Frustrating spins 1 on a gyroelongated triangular bipyramid

All 8 sites have spin s = 1. H = Σ J Sᵢ·Sⱼ over 18 bonds:
J = 1 on 1–7, 2–7, 3–7, 4–8, 5–8, 6–8
J = −1 on 1–4, 1–5, 2–5, 2–6, 3–4, 3–6
J = x on 1–2, 1–3, 2–3, 4–5, 4–6, 5–6
As x rises from 0, bound the first point x* at which the ground state's total spin changes.

Bounds are rounded outwards (lower ones down, upper ones up), and the intercepts and slopes of the states' lines are rounded up. Percentages come from the printed bounds.

Write H = A + xB. For x ≤ 0, Lieb–Mattis applies to the sublattices {1…6} and {7,8}, of spins 6×1 = 6 and 2×1 = 2, so S = 4. Let E be the lowest energy with S = 4, and F that of the other 8 sectors. Certified diagonalization (<0.1 s) gives, at x = 0:
S | multiplets | energy ≥ | slope ⟨B⟩ ≤
0 | 91 | −6.689 | −2.823
1 | 232 | −8.182 | −1.254
2 | 280 | −9.632 | 0.504
3 | 238 | −11.431 | 2.996
4 | 154 | −13.456 | 6.000
5 | 76 | −10.756 | 6.000
6 | 28 | −7.650 | 6.000
7 | 7 | −4.001 | 6.001
The one sector left out has energy ≥ −0.001.

Split B into solvable pieces, with S(…) summing spins:
  0.5 S(1,2,3)² ≥ 0; likewise S(4,5,6)²
Subtract the squares' s(s+1) terms, 3×2 = 6. So B ≥ −6. By Weyl, F ≥ −11.431 − 6x while E's state at x = 0 gives E ≤ −13.455 + 6x, so x* ≥ 2.024/12 ≥ 0.168.

E and F are concave, so they lie above their chords and below their states' lines ⟨A⟩ + x⟨B⟩. The spin holds while one of E's lines is under F's chords, and has changed once one of F's lines is under E's chords. A coarse scan first finds the spin changed at x = 1, so start there.
x = 1: E ≥ −7.456 with line −13.455 + 6x, and F ≥ −9.883 (S = 0) with line −6.417 − 3.465x.
  −13.455 + 6x minus F's chord is −2.024 at 0 and 2.428 at 1, so x* ≥ 1×2.024/4.452 ≥ 0.45.
  S = 3's line from x = 0, −11.43 + 2.996x, minus E's chord is 2.026 at 0 and −0.978 at 1, so x* ≤ 1×2.026/3.004 ≤ 0.675.
x = 0.5: E ≥ −10.456 with line −13.455 + 6x, and F ≥ −9.934 (S = 3) with line −11.428 + 2.991x.
  [0, 0.5] is safe: at worst, at 0.5, −10.455 < −9.934.
  −13.455 + 6x minus F's chord is −0.521 at 0.5 and 2.428 at 1, so x* ≥ 0.5 + 0.5×0.521/2.949 ≥ 0.588.
  −11.428 + 2.991x minus E's chord is 0.5235 at 0.5 and −0.981 at 1, so x* ≤ 0.5 + 0.5×0.5235/1.5045 ≤ 0.674.
x = 0.7: E ≥ −9.256 with line −13.455 + 6x, and F ≥ −9.349 (S = 2) with line −9.576 + 0.326x.
  −13.455 + 6x minus F's chord is −0.521 at 0.5 and 0.094 at 0.7, so x* ≥ 0.5 + 0.2×0.521/0.615 ≥ 0.6694.
x = 0.672: E ≥ −9.4238 with line −13.4556 + 5.9998x, and F ≥ −9.4192 (S = 3) with line −11.4264 + 2.987x.
  [0.5, 0.672] is safe: at worst, at 0.672, −9.423 < −9.420.
  −13.4556 + 5.9998x minus F's chord is −0.0045344 at 0.672 and 0.09326 at 0.7, so x* ≥ 0.672 + 0.028×0.0045344/0.0977944 ≥ 0.6732.
  −11.4264 + 2.987x minus E's chord is 0.004664 at 0.672 and −0.0795 at 0.7, so x* ≤ 0.672 + 0.028×0.004664/0.084164 ≤ 0.6736.

So 0.6732 ≤ x* ≤ 0.6736. The width is 0.059% of the lower end, and Weyl's bound reached 25% of that end. To first order in x, S = 3 would cross at (−11.431 + 13.456)/(6 − 2.996) ≈ 0.674. Classical spins start to cant near 0.667. Further diagonalization finds a ground state with S = 3 at x = 0.675; S = 0 at x = 1, 1.5, 2, 3, 5 and 10.